Quantum energy of scalar vibrations on a three-dimensional net with coordination 6 and 7 at T = 1/4

The infinite net has sites A, B and C in each cell (r₁,r₂,r₃). The bonds are A–B, A–B(−1,0,0), A–B(0,0,−1), A–B(−1,0,−1), A–C, A–C(1,0,0), A–C(0,0,−1), B–C(0,1,0), B–C(1,1,0), B–C(0,1,−1) and their translates, where a bare letter means cell 0. Each site has one displacement u, with mass 1 on A, B and 4 on C. Bonds have energy ½κ(u − u′)², with κ = 1 on every bond. With ħ and Boltzmann's constant 1, bound W, the excess of the quantum over the classical mean energy per mode.

Bounds are rounded outwards (lower ones down, upper ones up), and the gaps between them come from the printed numbers.

W is the mean of g = T(y coth y − 1), y = 2√x, over the eigenvalues x = ω² of D, the matrix of force constants with each row divided by the mass of its site. As a sum of 2Tx/(x + ν²) over Matsubara frequencies ν, g(x) has derivatives of alternating sign. The absolute entries of D map the site weights (6, 6, 1) to (69, 69, 21/2), at most 23/2 times as much, so x ≤ 23/2.

Each of the two sites A and B has three springs to mass 4 and four springs to mass 1, so Dᵢᵢ = 7 and (D²)ᵢᵢ = 7² + 3×1/4 + 4×1 = 215/4.
Site C has six springs to mass 1, so Dᵢᵢ = 3/2 and (D²)ᵢᵢ = (3/2)² + 6×1/4 = 15/4.

For k = 0, 1, …, the moments mₖ = ⟨xᵏ⟩ begin 1, 31/6, 445/12, 7165/24, 122449/48, 2183861/96, 40286353/192, 763725301/384. The means of (23/2 − x)xᵏ begin 19/3, 67/3, 1535/12, 21173/24, 105411/16, 1657075/32.

A Gauss, Radau or Lobatto rule replaces the spectrum by a few weighted nodes with the same moments up to order K, fixing none, one or both ends of x's range as nodes. The others are the roots of a polynomial that is orthogonal under the weight which vanishes at those ends. The rule integrates a Hermite interpolant of g, whose remainder has one sign, so rules with a node at 0 give lower bounds and the others upper bounds.
K = 1: Lobatto gives (38/69) g(0) + (31/69) g(23/2), so W ≥ 0.649.
   Gauss gives g(31/6), so W ≤ 0.887.
K = 2: Radau gives (374/1335) g(0) + (961/1335) g(445/62), so W ≥ 0.784.
   Radau gives (722/909) g(67/19) + (187/909) g(23/2) ≈ 0.5480 + 0.2974, so W ≤ 0.846.
K = 3: Lobatto gives 0.2117 g(0) + 0.6755 g(1535/268) + 0.1128 g(23/2) ≈ 0 + 0.6396 + 0.1631, so W ≥ 0.802.
   Gauss, from the roots of 68x² − 700x + 1095, gives 0.49696 g(1.9238) + 0.50304 g(8.3703) ≈ 0.22310 + 0.60194, so W ≤ 0.826.
K = 4: Radau, from the roots of 8030x² − 101249x + 262715, gives 0.1423 g(0) + 0.4743 g(3.653) + 0.38344 g(8.9557) ≈ 0 + 0.3351 + 0.4779, so W ≥ 0.8130.
   Radau, from the roots of 44836x² − 393194x + 480957, gives 0.40867 g(1.4694) + 0.53197 g(7.3002) + 0.05936 g(23/2) ≈ 0.14944 + 0.58570 + 0.08581, so W ≤ 0.8210.
K = 5: Lobatto, from the roots of 961914x² − 9874667x + 18560863, gives 0.09399 g(0) + 0.3876 g(2.478) + 0.4728 g(7.788) + 0.04557 g(23/2) ≈ 0 + 0.2093 + 0.5415 + 0.0659, so W ≥ 0.8167.
   Gauss, from the roots of 672738x³ − 11627891x² + 54389329x − 50650899, gives 0.35543 g(1.233) + 0.44364 g(6.193) + 0.20093 g(9.858) ≈ 0.1132 + 0.4412 + 0.2652, so W ≤ 0.8196.

Gaps are relative to the last row's midpoint, W ≈ 0.819, and some odd K are skipped.
K | W ≥ | W ≤ | gap/W
6 | 0.81849 | 0.81930 | 0.099%
7 | 0.81888 | 0.81917 | 0.035%
8 | 0.819026 | 0.819125 | 0.012%
10 | 0.819066 | 0.819083 | 0.0021%
12 | 0.8190731 | 0.8190757 | 0.00032%
14 | 0.81907463 | 0.81907499 | 4.4×10⁻⁵%
These rules and 16 exact moments took 0.2 s. The Wigner–Kirkwood series begins 31/18 − 89/27 + 5732/567 − 489796/14175 ≈ −26.02, with growing terms. Over a range of T, K = 8 gives:
T | W ≥ | W ≤
1 | 0.387199 | 0.387200
1/2 | 0.621678 | 0.621679
1/4 | 0.819026 | 0.819125
1/8 | 0.93790 | 0.93890
1/16 | 0.9993 | 1.0014

Taking diagonal elements on A alone, with moments 1, 7, 215/4, 3509/8, 60145/16, 1073257/32, …, bounds its kinetic energy per coordinate: 0.65145293 ≤ ⟨p²/2m⟩ ≤ 0.65145304, where classically it is 1/8.